Randomly frozen atoms in a harmonic square–octagon lattice: the zero-point energy

Atoms of mass 1 on the infinite square–octagon lattice (the 4.8.8 tiling, whose squares are joined by link bonds) have one displacement x each. A site has 2 square bonds and 1 link bond. A bond costs ½K(x_i − x_j)², with K = 2 (square) and 1 (link). Independently, with probability 2/3, each atom is frozen in place.
Bound the quantum ground-state energy per atom, e, with ħ = 1.

Bounds and ranges, including those in percent, are rounded outwards (lower ends down, upper ends up). Gaps and other percentages come from the printed bounds.

Let ξ = 1 or 0 be the factor on an atom's inverse mass, so that ξ_k = ⟨ξᵏ⟩ = 1/3 for every k ≥ 1. With D the force-constant matrix in mass-weighted coordinates, e = ½ tr √D per atom. This is 1.044615 to 1.044667 if every ξ = 1, and 0 if every ξ = 0. It is jointly concave in the ξ's and, as a trace norm, jointly convex in their square roots. By Jensen's inequality, the uniform crystal with ξ = 1/3 gives e ≤ 0.604, and that with ξ = 1/9 = ⟨√ξ⟩² gives e ≥ 0.348. The latter is also the energy of two pure domains, up to rounding.

At most μ₀ = 1/3 mode per atom can have ω > 0. The moments μ_k = tr Dᵏ per atom are sums over closed walks on the atoms. Staying has the weight 5/m, and stepping along a bond −K/m. Using one atom j times brings a factor ξ_j:
μ₁ = 5ξ₁ = 5/3
μ₂ = 25ξ₂ + 9ξ₁² = 28/3
μ₃ = 125ξ₃ + 135ξ₁ξ₂ = 170/3
μ₄ = 625ξ₄ + 900ξ₁ξ₃ + 483ξ₂² + 96ξ₁²ξ₂ + 32ξ₁⁴ = 29642/81
μ₅ = 3125ξ₅ + 5625ξ₁ξ₄ + 6450ξ₂ξ₃ + 1200ξ₁²ξ₃ + 1200ξ₁ξ₂² + 800ξ₁³ξ₂ = 201050/81

Now 2e sums ω over the modes, and μ_k sums ω²ᵏ. By Hölder's inequality, e ≤ ½√(μ₀μ₁) ≤ 0.3727 and e ≥ ½√(μ₁³/μ₂) ≥ 0.3521. Polynomials that are nonnegative for ω ≥ 0 and have no odd power beyond ω, summed over the modes, do better:
(ω − 2)²(ω − 2.5)²(ω² + 9ω + 25.25) = ω⁶ − 25.5ω⁴ + 383.8125ω² − 911.25ω + 631.25 ≥ 0, so 1822.5e ≤ 631.25μ₀ + 383.8125μ₁ − 25.5μ₂ + μ₃, or e ≤ 0.3670.
ω(ω − 2)²(ω − 3)²(31ω³ + 310ω² + 1111ω + 1500) = 31ω⁸ − 842ω⁶ + 8623ω⁴ − 50004ω² + 54000ω ≥ 0, so 108000e ≥ 50004μ₁ − 8623μ₂ + 842μ₃ − 31μ₄, or e ≥ 0.3632.

Such polynomials with n double roots need the moments up to μ_2n, and the best roots are Gauss nodes. The moments are exact, from an expansion in the fluctuations of ξ with the listed number of terms.
n | μ_2n/μ_(2n−1) | terms | e ≥ | e ≤ | gap/upper bound | seconds from n − 1 to n
2 | 6.46 | 119 | 0.36429 | 0.36687 | 0.70% | 0.003
3 | 7.06 | 503 | 0.36603 | 0.36645 | 0.11% | 0.005
4 | 7.47 | 2009 | 0.366276 | 0.366408 | 0.036% | 0.009
5 | 7.77 | 7647 | 0.366353 | 0.366394 | 0.011% | 0.02
6 | 7.98 | 28675 | 0.366377 | 0.366391 | 0.0038% | 0.09
7 | 8.16 | 105793 | 0.366387 | 0.366391 | 0.0011% | 0.4
In all, 0.366387 ≤ e ≤ 0.366391.

The random mixture lies 5.216% to 5.223% above two pure domains. At other probabilities, with n = 8:
probability | μ₁ | μ₂ | e ≥ | e ≤ | excess over domains
0.1 | 4.5 | 29.79 | 0.94981 | 0.95022 | 1.02% to 1.08%
0.25 | 3.75 | 23.8125 | 0.802060 | 0.802147 | 2.36% to 2.39%
0.5 | 2.5 | 14.75 | 0.544194 | 0.544201 | 4.185% to 4.192%
0.75 | 1.25 | 6.8125 | 0.276041 | 0.276042 | 5.695% to 5.701%
0.9 | 0.5 | 2.59 | 0.111265 | 0.111266 | 6.507% to 6.514%